The order of the levels of a Coulomb-plus-logarithmic potential for charmonium

In the continuum in three dimensions, H = −0.625∇² + V(r), in GeV and GeV⁻¹, for two quarks of mass 1.6, with V(r) = −0.1/r + 0.6 ln r. A level's label starts with its number of radial nodes plus one. In what order do the lowest levels come, and how short a proof does each step have?

Bounds are rounded outwards (lower ones down, upper ones up), and each staircase's heights away from the curve that it bounds, sometimes with an extra margin. Gaps between levels come from the printed numbers.

At a fixed energy ε, w = √r times the radial function obeys w″ = Qw in the variable ln r, with Q = (ℓ + ½)² + 1.6r²(V − ε). By Sturm's theorem its zeros count the sector's levels below ε, and raising Q can only remove zeros. So a staircase above Q can prove that one level is below ε, and a staircase below Q that the next is above. The table lists consecutive levels from a validated integration, with the running number of states, not counting spin. It then gives the uncertified kinetic energy, the gap to the next level, between the middles of their intervals and relative to the lower one's kinetic energy, a separating ε, and the fewest steps found for the two staircases, with at most 60 each and round radii.

level | E between | states | ⟨T⟩ | gap | ε | steps
1s | 0.5691 and 0.5692 | 1 | 0.336 | 117% | 0.84 | 5 + 3
1p | 0.9622 and 0.9623 | 4 | 0.318 | 39% | 1.02 | 11 + 14
2s | 1.0856 and 1.0857 | 5 | 0.318 | 35% | 1.16 | 15 + 7
1d | 1.1971 and 1.1972 | 10 | 0.312 | 27% | 1.24 | 10 + 16
2p | 1.2798 and 1.2799 | 13 | 0.312 | 26% | 1.32 | 20 + 26
3s | 1.36224 and 1.36225 | 14 | 0.312 | 1.0% | – | none found
1f | 1.36540 and 1.36541 | 21 | 0.309 | 20% | 1.4 | 10 + 18
2d | 1.4275 and 1.4276 | 26 | 0.309 | 20% | 1.45 | 26 + 19
3p | 1.4895 and 1.4896 | 29 | 0.309 | – | – | –

Two of these pairs of staircases are written out below. On a step of height ±k², let a be k times its length in ln r. Then y = w′/w becomes k(y + k tanh a)/(k + y tanh a) for +k², and k(y − k tan a)/(k + y tan a) for −k². A finite first step starts w at y = k, and the last step adds a zero if it's entered with y < −k. A wall is an infinitely high step, which starts w at zero or ends the count. Each row gives the radius where a step ends, its height (proved in interval arithmetic), a, the new y and the zeros so far. The proof itself uses unrounded a and y.

For 1p < 1.02, Q = 2.25 − 0.16r − 1.632r² + 0.96r² ln r, and a staircase above Q must give at least one zero:
r | height | a | y | zeros
0.93 | 2.26 | – | 1.503 | 0
1.35 | 0.63 | 0.2958 | 1.121 | 0
1.75 | −0.41 | 0.1662 | 0.7836 | 0
2.15 | −1.38 | 0.2418 | 0.4241 | 0
2.65 | −2.24 | 0.3129 | −0.05514 | 0
4.1 | −3.06 | 0.7634 | −1.783 | 0
4.7 | −1.73 | 0.1796 | −2.682 | 0
5.5 | 1.51 | 0.1932 | −4.194 | 0
6.6 | 9.02 | 0.5476 | −8.883 | 0
9.4 | 46.62 | 2.415 | 7.717 | 1
∞ | wall | – | – | 1

For 2s > 1.02, Q = 0.25 − 0.16r − 1.632r² + 0.96r² ln r, and a staircase below Q must give at most one zero:
r | height | a | y | zeros
0.125 | 0.17 | – | 0.4123 | 0
0.26 | 0.01 | 0.07324 | 0.3224 | 0
0.4 | −0.22 | 0.2021 | 0.1984 | 0
0.55 | −0.51 | 0.2274 | 0.03114 | 0
0.7 | −0.83 | 0.2197 | −0.1710 | 0
0.87 | −1.23 | 0.2411 | −0.4612 | 0
1.05 | −1.67 | 0.2430 | −0.8575 | 0
1.3 | −2.3 | 0.3239 | −1.687 | 0
1.65 | −3.15 | 0.4231 | −4.346 | 0
4.6 | −5.58 | 2.422 | −0.8711 | 1
5.3 | −4.02 | 0.2840 | −1.668 | 1
6.2 | −1.47 | 0.1902 | −2.586 | 1
7.5 | 3.85 | 0.3735 | −3.561 | 1
∞ | 16.05 | – | k ≈ 4.006 | 1

For 2s < 1.16, Q = 0.25 − 0.16r − 1.856r² + 0.96r² ln r, and a staircase above Q must give at least two zeros:
r | height | a | y | zeros
0.295 | 0.26 | – | 0.5099 | 0
0.5 | −0.06 | 0.1292 | 0.3763 | 0
0.66 | −0.46 | 0.1883 | 0.2234 | 0
0.84 | −0.83 | 0.2197 | 0.01892 | 0
1.05 | −1.31 | 0.2554 | −0.2787 | 0
1.25 | −1.91 | 0.2410 | −0.6506 | 0
1.55 | −2.51 | 0.3408 | −1.419 | 0
2.9 | −3.44 | 1.162 | 7.443 | 1
3.5 | −7.22 | 0.5053 | 2.352 | 1
5 | −8.31 | 1.028 | −1.032 | 1
5.9 | −5.98 | 0.4047 | −2.539 | 1
6.8 | −1.56 | 0.1773 | −4.345 | 1
8 | 7.95 | 0.4582 | −9.240 | 1
11 | 52.46 | 2.307 | 8.535 | 2
∞ | wall | – | – | 2

For 1d > 1.16, Q = 6.25 − 0.16r − 1.856r² + 0.96r² ln r, and a staircase below Q must give no zeros:
r | height | a | y | zeros
1.75 | 1.93 | – | 1.389 | 0
2.45 | −0.12 | 0.1166 | 0.9177 | 0
3.1 | −1.65 | 0.3023 | 0.4230 | 0
5.7 | −2.87 | 1.032 | −1.700 | 0
6.8 | −0.68 | 0.1455 | −2.609 | 0
8.3 | 4.43 | 0.4195 | −3.490 | 0
∞ | 17.01 | – | k ≈ 4.124 | 0